An off-centre donor in a flat parabolic dot

The confinement has ω_x = 0.25 and ω_y = 0.25. In effective atomic units and without spin, H = ½p² + 0.03125(x − 1)² + 0.03125y² − 1/r. Enclose E, the lowest level with odd parity under y → −y, in the 2D continuum.

Bounds, including intermediate ones, are rounded outwards (lower ones down, upper ones up). Gaps and percentages come from the printed numbers.

Expanded, H = H₀ − 1/r with H₀ = ½p² + 0.03125r² − 0.0625x + 0.03125. Its normal modes have Ω = 0.25 along x; Ω = 0.25 along y, with one quantum of 0.25 for the odd parity. So its spectrum in the sector starts at E₀ = 0.5.

Dropping the harmonic terms leaves the Coulomb level n = 3/2, so E ≥ −2/9. Giving 0.345p² to the attraction puts its level n = 3/2 at −(2/9)/0.69. Then H₀ − 0.345p² starts at 0.5·√0.31 ≥ 0.2783. Together, E ≥ −0.0438. From above, the trial function r e^(−λr) with n, abs(m) = 3/2, 1 has ⟨H⟩ = 0.5λ² − (2/3)λ + 0.03125 + (5/32)/λ², and λ = 0.99 gives E ≤ 0.0208.

To prove E ≥ ε, show that H − ε has no negative eigenvalue. For a share t of the kinetic energy, write H − ε = [t(p² + λ²)/2 − 1/r] + W. The bracket is diagonal in the Sturmians, which are Coulomb functions with the common exponent λ and ⟨1/r⟩ = 1. Its entries are tλn − 1, with n = radial nodes + |m| + ½, so only the first few are negative. If W ≥ 0, then W ≥ WP(PWP)⁻¹PW for any projector P (Aronszajn), and with P on a few Sturmians that leaves a finite matrix. For one function φ, with w = ⟨s, Wφ⟩ on each Sturmian s, the determinant changes sign, so that one negative eigenvalue is lifted, if ⟨φ, Wφ⟩ + Σw²/(tλn − 1) < 0. Sturmians left out of a table have w = 0.

Take t = 0.562, λ = 1.1 and ε = −0.01. Then H₀ − 0.281p² starts at 0.5·√0.438 ≥ 0.33090. That is at least ε + tλ²/2 = 0.33001, so W ≥ 0. For the single Sturmian φ with n, abs(m) = 3/2, 1,
  Wφ = [0.7227/r − 0.56375 + 0.03125r² − 0.0625x]φ.
The table has each operator's element between s and φ at λ = 1. By scaling, w is their sum with the weights −0.56375/1.1 = −0.5125, 0.03125/1.1³ ≈ 0.023479 and −0.0625/1.1² ≈ −0.051653, plus 0.7227 for s = φ.
s (n, abs(m)) | overlap | r² | x | w | tλn − 1 | w²/(tλn − 1)
3/2, 1 | 3/2 | 15/2 | 0 | 0.13004 | −0.0727 | −0.23261
5/2, 1 | −√3/2 | −15√3/2 | 0 | 0.13884 | 0.5455 | 0.035337
5/2, 2 | 0 | 0 | 5√3/4 | −0.11183 | 0.5455 | 0.022926
7/2, 1 | 0 | 15√6/4 | 0 | 0.21567 | 1.1637 | 0.039970
7/2, 2 | 0 | 0 | −√15/4 | 0.050013 | 1.1637 | 0.0021494
9/2, 1 | 0 | −3√10/4 | 0 | −0.055685 | 1.7819 | 0.0017402
The last column and ⟨φ, Wφ⟩ = 0.13004 add up to −4.5e-4 < 0. That lifts the bracket's only negative entry, so E ≥ −0.01.

A mixture φ = Σ c·s does better, at t = 0.5, λ = 1.2 and ε = −0.008. Then H₀ − 0.25p² starts at 0.5·√0.5 ≥ 0.35355. That covers ε + tλ²/2 = 0.352. With ⟨X⟩ for ⟨s, Xφ⟩ at λ = 1.2,
  w = ⟨s, Wφ⟩ = 0.6·n·c − 0.68075⟨1⟩ + 0.03125⟨r²⟩ − 0.0625⟨x⟩.
s (n, abs(m)) | c | ⟨1⟩ | ⟨r²⟩ | ⟨x⟩ | w | tλn − 1 | w²/(tλn − 1)
3/2, 1 | 20 | 27.165 | 104.04 | 1.5035 | 2.665 | −0.1 | −71.02
5/2, 1 | −3 | −19.505 | −187.83 | −2.6042 | 3.071 | 0.5 | 18.86
5/2, 2 | 1 | 2.083 | 15.19 | 36.04 | −1.696 | 0.5 | 5.753
7/2, 1 | −1 | 0.6189 | 128.4 | 1.841 | 1.376 | 1.1 | 1.721
7/2, 2 | 0 | −0.9317 | −20.38 | −18.16 | 1.132 | 1.1 | 1.165
7/2, 3 | 0 | 0 | 0 | 3.328 | −0.2080 | 1.1 | 0.039
9/2, 1 | 0 | 1.614 | −10.13 | −0.4755 | −1.386 | 1.7 | 1.130
9/2, 2 | 0 | 0 | 11.767 | −2.1465 | 0.5019 | 1.7 | 0.15
9/2, 3 | 0 | 0 | 0 | −1.258 | 0.07863 | 1.7 | 0.0036
11/2, 1 | 0 | 0 | −25.41 | 0 | −0.7941 | 2.3 | 0.27
11/2, 2 | 0 | 0 | −2.568 | 2.179 | −0.2164 | 2.3 | 0.020
13/2, 1 | 0 | 0 | 8.120 | 0 | 0.2538 | 2.9 | 0.022
Here Σ cw = 41.02 and the last column sums to −41.89. Their total is negative, so E ≥ −0.008.

Now P takes all Sturmians with n ≤ N. The upper bound is Rayleigh–Ritz's in the same shells, with its own λ, and both are checked in interval arithmetic.
N | functions | λ | t | lower | upper | gap/binding | seconds, given λ
3/2 | 1 | 1.1 | 0.562 | −0.0099 | 0.021 | 0.061 | 0.01
5/2 | 3 | 1.5 | 0.362 | −0.0081 | −0.0005 | 0.015 | 0.01
7/2 | 6 | 1.8 | 0.2684 | −0.00734 | −0.0053 | 0.0040 | 0.02
11/2 | 15 | 1.8 | 0.2682 | −0.006862 | −0.006768 | 1.9e-4 | 0.03
15/2 | 28 | 1.8 | 0.2682 | −0.0068370 | −0.0068298 | 1.4e-5 | 0.03
21/2 | 55 | 2 | 0.2236 | −0.00683322 | −0.00683311 | 2.2e-7 | 0.05
The binding energy obeys 0.50683311 ≤ E₀ − E ≤ 0.50683322, and relative gaps use its lower end. The earlier lower bounds fall short of the best upper one by 42% (free atom), 7.3% (shared kinetic energy), 0.62% (one-function projection) and 0.23% (mixture).

Perturbation theory from −2/9 adds 49/128 at first order, and −0.8829 (|m| = 1) and −0.06798 (|m| = 2) at second order. Its total, −0.790, is below the best lower bound by 155% of the binding energy.

Keeping only the lowest angular momenta, at N = 15/2 and the same λ, with t searched afresh:
max abs(m) | its weight in ψ at N = 21/2 (uncertified) | lower | upper
1 | 0.9740 | −0.0098 | 0.005
2 | 0.0255 | −0.006853 | −0.00653
3 | 4.1e-4 | −0.0068371 | −0.0068248
4 | 5.0e-6 | −0.0068370 | −0.0068298
5 | 5.0e-8 | −0.0068370 | −0.0068298

The best Ritz function's moments (uncertified), with the first trial's in brackets, are ⟨1/r⟩ ≈ 0.619 (0.660), ⟨x²⟩ ≈ 1.34 (1.28), ⟨y²⟩ ≈ 3.53 (3.83) and ⟨x⟩ ≈ 0.353 (0).

Other levels, bounded the same way:
sector | level | lower | upper | level − E ≥ | ≤
even in y | 1 | −1.95748 | −1.95747 | −1.95065 | −1.95063

The sector's lowest level of H + gx is concave in g, and its slope is the mean ⟨x⟩. So the chords between lower bounds at ±g and E ≤ −0.00683311 enclose that mean.
g | lower at g | lower at −g | mean ≥ | ≤
0.02 | −0.00096035 | −0.01513892 | 0.29 | 0.42
0.002 | −0.00613923 | −0.00755148 | 0.346 | 0.360
0.0002 | −0.00676273 | −0.00690396 | 0.3519 | 0.3543